Is Seidl's plan optimal for four particles with a Lorentzian repulsion?

On a continuous line, the unit cells from x = 0 to 11 have constant densities ρ = A 0.5, B 0.35, C 0.5, D 0.25, E 0.3, F 0.15, G 0.3, H 0.55, J 0.45, K 0.2, L 0.45. Pairs at distance d repel with w = 12.25/(d² + 12.25). V is the least mean repulsion of any plan, a joint distribution of the 4 positions with density ρ.

Bounds on V are rounded outwards (lower ones down, upper ones up), and percentages come from the printed numbers. Numbers after “at least” are rounded down, and those after “within” up, as is the constant κ.

With ∫xρ = 21.6 and ∫x²ρ ≈ 161.833, the mean d² of a pair is at most (2/3)(161.833 − 466.56/4) ≈ 30.13, which would need a fixed centre of mass. As w is falling and convex in d², V ≥ 1.734.

The running totals of ρ are 0.5, 0.85, 1.35, 1.6, 1.9, 2.05, 2.35, 2.9, 3.35, 3.55, 4. Seidl's plan puts particles where they reach t, t + 1, t + 2 and t + 3, for t uniform in (0, 1), moving linearly through
t | positions | repulsion, at the unrounded positions
0 | 0, 2.3, 5.67, 8.22 | 2.558
0.05 | 0.1, 2.4, 6, 8.33 | 2.548
0.35 | 0.7, 3, 7, 9 | 2.527
0.5 | 1, 3.6, 7.27, 9.75 | 2.407
0.55 | 1.14, 3.8, 7.36, 10 | 2.381
0.6 | 1.29, 4, 7.45, 10.11 | 2.392
0.85 | 2, 4.83, 7.91, 10.67 | 2.450
0.9 | 2.1, 5, 8, 10.78 | 2.452
1 | 2.3, 5.67, 8.22, 11 | 2.484
Integrating over t gives V ≤ 2.47161. The plan would be optimal if w were convex in d, but w is concave below d ≈ 2.02. The tangent at d = 3.5 stays under w down to 0, and using it on that stretch makes w convex and gives V ≥ 2.43110. The two differ because neighbours come within 2.00.

A plan on cell centres becomes a continuous one, with the same distances, when all particles slide together across their cells. This one gives V ≤ 2.503:
probability | cells | d | repulsion, rounded
0.05 | ACFJ | 2, 5, 8, 3, 6, 3 | 0.754 + 0.329 + 0.161 + 0.576 + 0.254 + 0.576 = 2.650
0.2 | ACGJ | 2, 6, 8, 4, 6, 2 | 0.754 + 0.254 + 0.161 + 0.434 + 0.254 + 0.754 = 2.611
0.1 | ADGK | 3, 6, 9, 3, 6, 3 | 0.576 + 0.254 + 0.131 + 0.576 + 0.254 + 0.576 = 2.367
0.05 | ADHJ | 3, 7, 8, 4, 5, 1 | 0.576 + 0.200 + 0.161 + 0.434 + 0.329 + 0.925 = 2.625
0.1 | ADHK | 3, 7, 9, 4, 6, 2 | 0.576 + 0.200 + 0.131 + 0.434 + 0.254 + 0.754 = 2.349
0.3 | BEHL | 3, 6, 9, 3, 6, 3 | 0.576 + 0.254 + 0.131 + 0.576 + 0.254 + 0.576 = 2.367
0.05 | BFHL | 4, 6, 9, 2, 5, 3 | 0.434 + 0.254 + 0.131 + 0.754 + 0.329 + 0.576 = 2.478
0.05 | CCHL | 0, 5, 8, 5, 8, 3 | 1.000 + 0.329 + 0.161 + 0.329 + 0.161 + 0.576 = 2.556
0.05 | CCJJ | 0, 6, 6, 6, 6, 0 | 1.000 + 0.254 + 0.254 + 0.254 + 0.254 + 1.000 = 3.016
0.05 | CFJL | 3, 6, 8, 3, 5, 2 | 0.576 + 0.254 + 0.161 + 0.576 + 0.329 + 0.754 = 2.650

For a lower bound, take any plan and round each coordinate up or down at random, independently and without bias, to a mesh of spacing h. That adds a variance of h²/6 on average, so if w″ ≤ κ the repulsion rises by at most κh²/6 for each pair, or κh² in all. Here w″ peaks at d² = 12.25, and κ = 0.0409 suffices. Whatever the plan, each cell's weight goes equally to its ends, giving node occupations m. So for any potential u on the nodes, the rounded plan costs at least the mesh bound, Σmu + min(repulsion − Σu), minimized over all their configurations. For h = 1, with an optimal u rounded:
x = 0, 1, 2, 3, 4, 5, 6, 7, 8, 9, 10, 11: m = 0.25, 0.425, 0.425, 0.375, 0.275, 0.225, 0.225, 0.425, 0.5, 0.325, 0.325, 0.225; u = 0.126, 0.385, 0.611, 0.633, 0.652, 0.762, 0.871, 0.852, 0.798, 0.54, 0.282, 0
Rounded down, Σmu is 2.2671 and the minimum is 0.1970, with particles at 1, 5, 7 and 10.

Finer meshes, with upper bounds from sliding plans across cells of side h (the best of which stands for V in gap/V), give
h | nodes | mesh bound | κh², rounded up | V ≥ | V ≤ | gap/V | time
1 | 12 | 2.464 | 0.041 | 2.423 | 2.503 | 3.2% | 0.03 s
1/2 | 23 | 2.4680 | 0.0103 | 2.4577 | 2.4780 | 0.82% | 0.05 s
1/4 | 45 | 2.4696 | 0.0026 | 2.4670 | 2.4720 | 0.20% | 0.3 s
1/8 | 89 | 2.46977 | 0.00064 | 2.46913 | 2.47038 | 0.051% | 3 s

In the finest mesh plan, particles can coincide, and the centre of mass has variance 0.56, against 0.63 in Seidl's. A particle's mean distance to its nearest neighbour, by its cell, is (uncertified)
cell | A | B | C | D | E | F | G | H | J | K | L
Seidl's plan | 2.35 | 2.74 | 2.52 | 2.53 | 2.79 | 2.66 | 2.17 | 2.57 | 2.32 | 2.32 | 2.72
mesh plan | 2.46 | 2.89 | 2.15 | 2.63 | 2.90 | 2.63 | 2.29 | 2.71 | 1.87 | 2.42 | 2.82

The best of these bounds are 2.46913 ≤ V ≤ 2.47038, so Seidl's plan is too high by at least 0.049%. Changing the range in w = s/(d² + s), and taking the better of the mesh h = 1/8 and the bounds from Seidl's plan:
s | V ≥ | V ≤ | Seidl's plan | which is
1 | 0.4238 | 0.4239 | 0.4239 | optimal, as the tangent at d = 1 leaves w unchanged at all its distances
4 | 1.2823 | 1.2824 | 1.2824 | optimal, as the tangent at d = 2 leaves w unchanged at all its distances
30.25 | 3.5396 | 3.5403 | 3.5682 | too high by at least 0.78%
110.25 | 4.8589 | 4.8593 | 4.8971 | too high by at least 0.77%